Anticommutation bounds for the Kitaev–Γ model on a 12-site fragment of the honeycomb lattice

With Pauli matrices X, Y, Z on 12 sites, H is the sum of
2XᵢXⱼ + YᵢZⱼ + ZᵢYⱼ on i–j = 2–5, 7–10, 8–11
2YᵢYⱼ + XᵢZⱼ + ZᵢXⱼ on i–j = 1–2, 4–5, 6–7, 8–9
2ZᵢZⱼ + XᵢYⱼ + YᵢXⱼ on i–j = 2–3, 4–7, 5–8, 9–12, 10–11
Bound its lowest eigenvalue E₀.

Bounds, including those on the stars' eigenvalues, are rounded outwards (lower ones down, upper ones up). Percentages come from the printed bounds.

The 36 terms alone give E₀ ≥ −12×2 − 24×1 = −48. If strings P anticommute in pairs, (Σ cP)² = Σ c². Split H into such groups, and add up their minima:
  2X₂X₅ + 2Y₄Y₅ + 2Z₅Z₈ ≥ −√12
  Y₂Z₅ + Z₄X₅ + Y₅X₈ ≥ −√3
  Z₂Y₅ + X₄Z₅ + X₅Y₈ ≥ −√3
  2X₇X₁₀ + 2Y₆Y₇ + 2Z₄Z₇ ≥ −√12
  Y₇Z₁₀ + X₆Z₇ + Y₄X₇ ≥ −√3
  Z₇Y₁₀ + Z₆X₇ + X₄Y₇ ≥ −√3
  2X₈X₁₁ + 2Z₁₀Z₁₁ ≥ −√8
  Y₈Z₁₁ + X₁₀Y₁₁ ≥ −√2
  Z₈Y₁₁ + Y₁₀X₁₁ ≥ −√2
  2Y₁Y₂ + 2Z₂Z₃ ≥ −√8
  X₁Z₂ + X₂Y₃ ≥ −√2
  Z₁X₂ + Y₂X₃ ≥ −√2
  2Y₈Y₉ + 2Z₉Z₁₂ ≥ −√8
  X₈Z₉ + X₉Y₁₂ ≥ −√2
  Z₈X₉ + Y₉X₁₂ ≥ −√2
So E₀ ≥ −2×√12 − 4×√3 − 3×√8 − 6×√2 ≥ −30.827.

Halving some terms between two groups does better:
  X₂X₅ + 2Y₁Y₂ + 2Z₂Z₃ ≥ −3
  X₂X₅ + 2Y₄Y₅ + 2Z₅Z₈ ≥ −3
  0.5Y₂Z₅ + X₁Z₂ + X₂Y₃ ≥ −1.5
  0.5Y₂Z₅ + Z₄X₅ + Y₅X₈ ≥ −1.5
  0.5Z₂Y₅ + Z₁X₂ + Y₂X₃ ≥ −1.5
  0.5Z₂Y₅ + X₄Z₅ + X₅Y₈ ≥ −1.5
  2X₇X₁₀ + 2Y₆Y₇ + 2Z₄Z₇ ≥ −√12
  Y₇Z₁₀ + X₆Z₇ + Y₄X₇ ≥ −√3
  Z₇Y₁₀ + Z₆X₇ + X₄Y₇ ≥ −√3
  2X₈X₁₁ + 2Z₁₀Z₁₁ ≥ −√8
  Y₈Z₁₁ + X₁₀Y₁₁ ≥ −√2
  Z₈Y₁₁ + Y₁₀X₁₁ ≥ −√2
  2Y₈Y₉ + 2Z₉Z₁₂ ≥ −√8
  X₈Z₉ + X₉Y₁₂ ≥ −√2
  Z₈X₉ + Y₉X₁₂ ≥ −√2
So E₀ ≥ −2×3 − 4×1.5 − √12 − 2×√3 − 2×√8 − 4×√2 ≥ −30.242.

Or split H into stars, each with half of each of one site's bonds. Their lowest eigenvalues are at least −1.001 for {1,3,6,12}, −2.225 for {2,5,7,8} and −1.68 for {4,9,10,11}, so E₀ ≥ −19.624.

From above, take a stabilizer state with Z₂Y₅ = X₇X₁₀ = X₈X₁₁ = X₁Z₂ = Y₄Y₅ = Z₆X₇ = X₈Z₉ = Z₂Z₃ = Y₄X₇ = Y₅X₈ = Z₉Z₁₂ = −1. The other 25 terms average 0, as each anticommutes with one of these (X₂X₅ with X₁Z₂, Y₂Z₅ with X₁Z₂, Y₇Z₁₀ with Z₆X₇, Z₇Y₁₀ with Z₆X₇, Y₈Z₁₁ with X₈Z₉, Z₈Y₁₁ with X₈Z₉, Y₁Y₂ with Z₂Y₅, Z₁X₂ with Z₂Y₅, …). So E₀ ≤ −5×2 − 6×1 = −16.

A Lanczos vector on 4096 states certifies E₀ ≤ −17.65675. Relative to that upper bound, the groups are 71% off, the stars 11% and the stabilizer state 9.4%. A moment bound minimizes ⟨H⟩ requiring only ⟨O†O⟩ ≥ 0, for O in the span of 1 and:
  the 36 single Paulis (594 moments after symmetry, 0.3 s): E₀ ≥ −47.070, 167% off
  the 36 terms, knowing only which anticommute (Lovász): E₀ ≥ −30.042, 70% off
  the terms, with their true products (534 moments, 0.1 s): E₀ ≥ −18.817, 6.6% off
  + all strings on a site or bond (4644 moments, 22 s): E₀ ≥ −18.157, 2.8% off

Uncertified means of each type of term:
term | Lovász | last relaxation | a ground state
XX | −0.505 | −0.474 | −0.472
YZ | −0.505 | −0.319 | −0.237
ZY | −0.505 | −0.139 | −0.216
YY | −0.645 | −0.614 | −0.566
XZ | −0.645 | −0.314 | −0.366
ZX | −0.645 | −0.025 | −0.028
ZZ | −0.683 | −0.603 | −0.550
XY | −0.683 | 0.033 | 0.051
YX | −0.683 | −0.362 | −0.422